One proton and three neutrons in the 0d3/2 shell with a quadrupole force: bounds on the lowest T = 1 level

One proton and three neutrons occupy one j = 3/2 orbit, a finite basis of 8 states. In MeV,
H = −n₀ − 0.2 n₁ + 0.6 n₂ − 0.2 n₃,
where n_J counts the pairs of angular momentum J = 0, …, 3 (isospin 1 for even J, 0 for odd). The pair energies are those of a pure quadrupole–quadrupole attraction, rounded. Bound E, the lowest of the three levels with isospin T = 1 and any total spin I.

After allowing for any numerical error, bounds are rounded outwards (lower ones down, upper ones up). The percentage comes from the printed numbers.

⟨H⟩ depends only on the mean n_J ≥ 0, so minimizing it under any conditions that every state obeys bounds E from below. There are 4·3/2 = 6 pairs, so E ≥ 6·(−1) = −6. Written as a sum over pairs, T² fixes Y = n₀ + n₂ at T(T + 1)/2 + 3·4·2/8 = 4. These sum rules give −4.400, at n₀ = 4 and n₁ = 2.

The square of the rank-k multipole operator (k = 1, …, 3) can't be negative. Recoupled into pairs, it is G_k = 4 + 2 Σ R_k(J) n_J ≥ 0, with R_k(J) = −4(−1)^J{3/2 3/2 J; 3/2 3/2 k} (a 6j symbol). The isovector one (k ≥ 1) is G′_k = 12 + 2 (Σ_(J even) − 3 Σ_(J odd)) R_k(J) n_J ≥ 0. The SO(5) quasi-spin Casimir gives n₀ = [(4 − v)(10 − v)/4 + t(t + 1) − 2]/4 at seniority v and reduced isospin t. State counting allows (v, t) = (2, 1) and (2, 0), with n₀ = 1 and 1/2, so 1/2 ≤ n₀ ≤ 1.

Of these 8 inequalities the minimum violates four. Each step imposes the violated one that raises the bound most.
1. Imposing n₀ ≤ 1 gives E ≥ 0.4000, at n₀ = 1, n₁ = 2 and n₂ = 3. In its place, G₁ (which was −6.9) would give −2.800, G₃ (which was −1.6) would give −2.800 and G′₃ (which was −3.2) would give no gain.
2. G₁ = 4 − (30 n₀ + 22 n₁ + 6 n₂ − 18 n₃)/15 is −32/15 there. Imposing G₁ ≥ 0 gains nothing, but moves the minimum to n₀ = 1, n₁ = 6/5, n₂ = 3 and n₃ = 4/5.
Now all 8 hold. The linear program's multipliers give a certificate, in which no term after the first is negative in this sector. Using Σ n_J = 6,
H = 0.4 + 1.6 (1 − n₀) + 0.8 (Y − 4) ≥ 0.4.
Leaving out one group at a time, the linear program falls to −1.200 without seniority, and can spare the G′_k, the even-rank G_k or the odd-rank G_k.

Trial states in this sector bound E from above. The best T = 1 vector in 4 determinants (3 ms), with n_J ≈ 1.00, 0.60, 3.00, 1.40, gives E ≤ 0.4001. Before rounding, the best vector is within 10⁻⁶ MeV of the linear program (<1 ms), so 0.4000 ≤ E ≤ 0.4001 MeV. The sum rules alone fell short by 300% of the 1.6 MeV spread of the pair energies.

At fixed I, Σ J(J + 1) n_J is fixed too, and each spin gets its own lower bound and upper bound.
I | levels | linear program | E ≤
1 | 1 | 1.20 | 1.21
2 | 1 | 0.40 | 0.41
3 | 1 | 1.20 | 1.21
The lowest T = 1 level lies at or below 0.41. Run on all 3 possible spins, the linear program proves that it has I = 2, the least bound among the rest being 1.20 at I = 1.